Exactly solvable pieces for the SU(3) Heisenberg model on a bond-depleted body-centred cubic lattice, J = (3/4, 1, 1, 1/3)

SU(3) spins, each with three colours, sit on an infinite body-centred cubic lattice with 1/8 of its bonds removed. Its 3D cell has two sites (A1, A2), and A2(1,1,0) is A2 shifted by (1,1,0) cells. Each cell's seven bonds form four symmetry classes:
class 1, J₁ = 3/4: A1–A2(1,1,0) (making dimers)
class 2, J₂ = 1: A1–A2(0,0,−1) (making dimers)
class 3, J₃ = 1: A1–A1(1,0,0), A1–A1(0,1,0), A2–A2(1,0,0), A2–A2(0,1,0) (making sheets)
class 4, J₄ = 1/3: A1–A2 (making dimers)
H = Σ J Pᵢⱼ counts each bond once, and Pᵢⱼ swaps two sites' colours. Bound the ground-state energy per site, e.

Decimal bounds are rounded outwards (lower ones down, upper ones up). Gaps and percentages come from the printed numbers.

Let pₖ be the mean of ⟨P⟩ over class k. The classes have 1/2, 1/2, 2 and 1/2 bonds per site, so e = (3/8)p₁ + (1/2)p₂ + 2p₃ + (1/6)p₄. An operator inequality on a small piece, averaged over its symmetry copies, constrains p₁, p₂, p₃ and p₄ in any state. Minimizing e under such constraints gives a lower bound. A piece's sites are numbered as listed. The sum C of all swaps within a set equals Σ (column − row) over the boxes of its Young diagram, which has at most three rows, and subsets' diagrams combine by the Littlewood–Richardson rule. Diagrams are given by row lengths, in the order of the C terms.

Single bonds allow −1 ≤ p₁, p₂, p₃, p₄ ≤ 1, so e ≥ −73/24, with the optimum p = (−1, −1, −1, −1).

Stars.
(a) On the six-arm star {A1, A2, A1(1,0,0), A1(−1,0,0), A1(0,1,0), A1(0,−1,0), A2(0,0,−1)}, P₁₂+P₁₃+P₁₄+P₁₅+P₁₆+P₁₇ = C(1…7) − C(2…7) has minimum −2, at [3,3,1] [3,3] (C = 1, 3), [4,2,1] [4,2] (C = 3, 5) and [5,1,1] [5,1] (C = 7, 9), and next −1. Its bonds 1–7 (class 2), 1–3, 1–4, 1–5, 1–6 (class 3) and 1–2 (class 4) give p₂ + 4p₃ + p₄ ≥ −2, which the last optimum's −6 violates.
(b) The six-arm star {A1, A1(1,0,0), A1(−1,0,0), A1(0,1,0), A1(0,−1,0), A2(0,0,−1), A2(1,1,0)} has the levels of (a). Its bonds 1–7 (class 1), 1–6 (class 2) and 1–2, 1–3, 1–4, 1–5 (class 3) give p₁ + p₂ + 4p₃ ≥ −2, which the last optimum's −6 violates.
(c) On the seven-arm star {A1, A2, A1(1,0,0), A1(−1,0,0), A1(0,1,0), A1(0,−1,0), A2(0,0,−1), A2(1,1,0)}, P₁₂+P₁₃+P₁₄+P₁₅+P₁₆+P₁₇+P₁₈ = C(1…8) − C(2…8) has minimum −2, at [4,3,1] [4,3] (C = 4, 6), [5,2,1] [5,2] (C = 7, 9) and [6,1,1] [6,1] (C = 12, 14), and next −1. Its bonds 1–8 (class 1), 1–7 (class 2), 1–3, 1–4, 1–5, 1–6 (class 3) and 1–2 (class 4) give p₁ + p₂ + 4p₃ + p₄ ≥ −2, which the last optimum's −7 violates.
By (a), (b) and (c), e = (1/8)(p₂ + 4p₃ + p₄) + (1/3)(p₁ + p₂ + 4p₃) + (1/24)(p₁ + p₂ + 4p₃ + p₄) ≥ −1/4 − 2/3 − 1/12 = −1, now at p = (0, 0, −1/2, 0).

Complete multipartite pieces.
(d) On the square {A1, A2(1,0,0), A2, A1(1,0,0)} (opposite corners first), P₁₃+P₁₄+P₂₃+P₂₄ = C(1…4) − C(3,4) − C(1,2) has minimum −2, at [2,1,1] [2] [1,1] (C = −2, 1, −1) and [2,2] [2] [2] (C = 0, 1, 1), up to swapping like groups of sites, and next 0, for example at [2,1,1] [1,1] [1,1] (C = −2, −1, −1). Its bonds 1–4, 2–3 (class 3) and 1–3, 2–4 (class 4) give 2p₃ + 2p₄ ≥ −2, which the last optimum's −1 satisfies.
They gain nothing, as p = (0, 0, −1/2, 0) still satisfies all 8 inequalities kept for these pieces. The others aren't listed here.

Trial states give upper bounds.
A group of n sites, antisymmetrized in n colours, has P = −1 inside. Between groups of n and m sites with s colours in common, ⟨P⟩ = s/(nm).
Colour {A1} with 1, {A2, A2(0,−1,0)} with 2,3, {A1(0,1,0), A1(0,2,0)} with 2,3 and {A2(0,1,0)} with 1, and repeat by (1,1,0), (1,−2,0) and (0,0,1). Then p₁ = (2 × 0 + 1/2)/3 = 1/6, p₂ = (2 × 0 + 1/2)/3 = 1/6, p₃ = (2 × (−1) + 8 × 0 + 2 × 1/2)/12 = −1/12 and p₄ = (2 × 0 + 1/2)/3 = 1/6, so e ≤ 1/144 < 0.0070.
Colour {A1, A1(0,−1,0), A2(0,0,−1)} with 1,2,3 and {A2, A1(0,0,1), A2(1,0,0)} with 1,2,3, and repeat by (1,2,0), (1,−1,0) and (0,1,−1). Then p₁ = 1/3, p₂ = (2 × (−1) + 1/3)/3 = −5/9, p₃ = (2 × (−1) + 10 × 1/3)/12 = 1/9 and p₄ = 1/3, so e ≤ 1/8 = 0.125.
Random colours have e = 73/72, and the first state gains 145/144 on that.

Each row keeps the pieces above it, except in the last column. Gaps run from the exact fractions above to the 1/144 of the first state, relative to that gain.
pieces added | inequalities kept for these pieces (the strongest for each left side) | e ≥ | gap | e ≥ from these and single bonds
single bonds | 8 | −3.0417 | 303% | −3.0417
stars | 28 | −1.0000 | 100% | −1.0000
complete multipartite pieces | 8 | −1.0000 | 100% | −1.5209
The last column also rests on:
  2p₁ + 2p₃ ≥ −2, from equal weights on the square {A1, A2(1,0,0), A1(0,−1,0), A2(1,1,0)} (opposite corners first)
  4p₃ ≥ −2, from equal weights on the square {A1, A1(1,1,0), A1(1,0,0), A1(0,1,0)} (opposite corners first)
  2p₂ + 2p₃ ≥ −2, from equal weights on the square {A1, A2(1,0,−1), A1(1,0,0), A2(0,0,−1)} (opposite corners first)
  for complete multipartite pieces, e = (1/12)(2p₃ + 2p₄) + (3/16)(2p₁ + 2p₃) + (23/96)(4p₃) + (1/4)(2p₂ + 2p₃) ≥ −1/6 − 3/8 − 23/48 − 1/2 = −73/48
Of the inequalities kept in all rows together, 29 aren't printed above, as no bound in the table needs them.

So −1.0000 ≤ e ≤ 0.0070. The first state leaves slack 2 in (a), 2 in (b) and 13/6 in (c). Multiplied by 1/8, 1/3 and 1/24, that is 25%, 66% and 9% of the gap of 145/144. With e ≤ 1/144, single bonds and the lettered inequalities force p₃ ≤ 0.525.

With unweighted pieces alone, the bound depends on the number of colours as follows:
colours | inequalities that decide | e ≥
2 | p₂ + 4p₃ + p₄ ≥ −1 (six-arm star); p₁ + p₂ + 4p₃ ≥ −1 (six-arm star); p₁ + p₂ + 4p₃ + p₄ ≥ −1 (seven-arm star) | −1/2
3 | p₂ + 4p₃ + p₄ ≥ −2 (six-arm star); p₁ + p₂ + 4p₃ ≥ −2 (six-arm star); p₁ + p₂ + 4p₃ + p₄ ≥ −2 (seven-arm star) | −1
4 | p₂ + 4p₃ + p₄ ≥ −3 (six-arm star); p₁ + p₂ + 4p₃ ≥ −3 (six-arm star); p₁ + p₂ + 4p₃ + p₄ ≥ −3 (seven-arm star) | −3/2
5 | p₂ + 4p₃ + p₄ ≥ −4 (six-arm star); p₁ + p₂ + 4p₃ ≥ −4 (six-arm star); p₁ + p₂ + 4p₃ + p₄ ≥ −4 (seven-arm star) | −2
6 | p₂ + 4p₃ + p₄ ≥ −5 (six-arm star); p₁ + p₂ + 4p₃ ≥ −5 (six-arm star); p₁ + p₂ + 4p₃ + p₄ ≥ −5 (seven-arm star) | −5/2
8 | p₁ ≥ −1 (bond); p₂ ≥ −1 (bond); p₃ ≥ −1 (bond); p₄ ≥ −1 (bond) | −73/24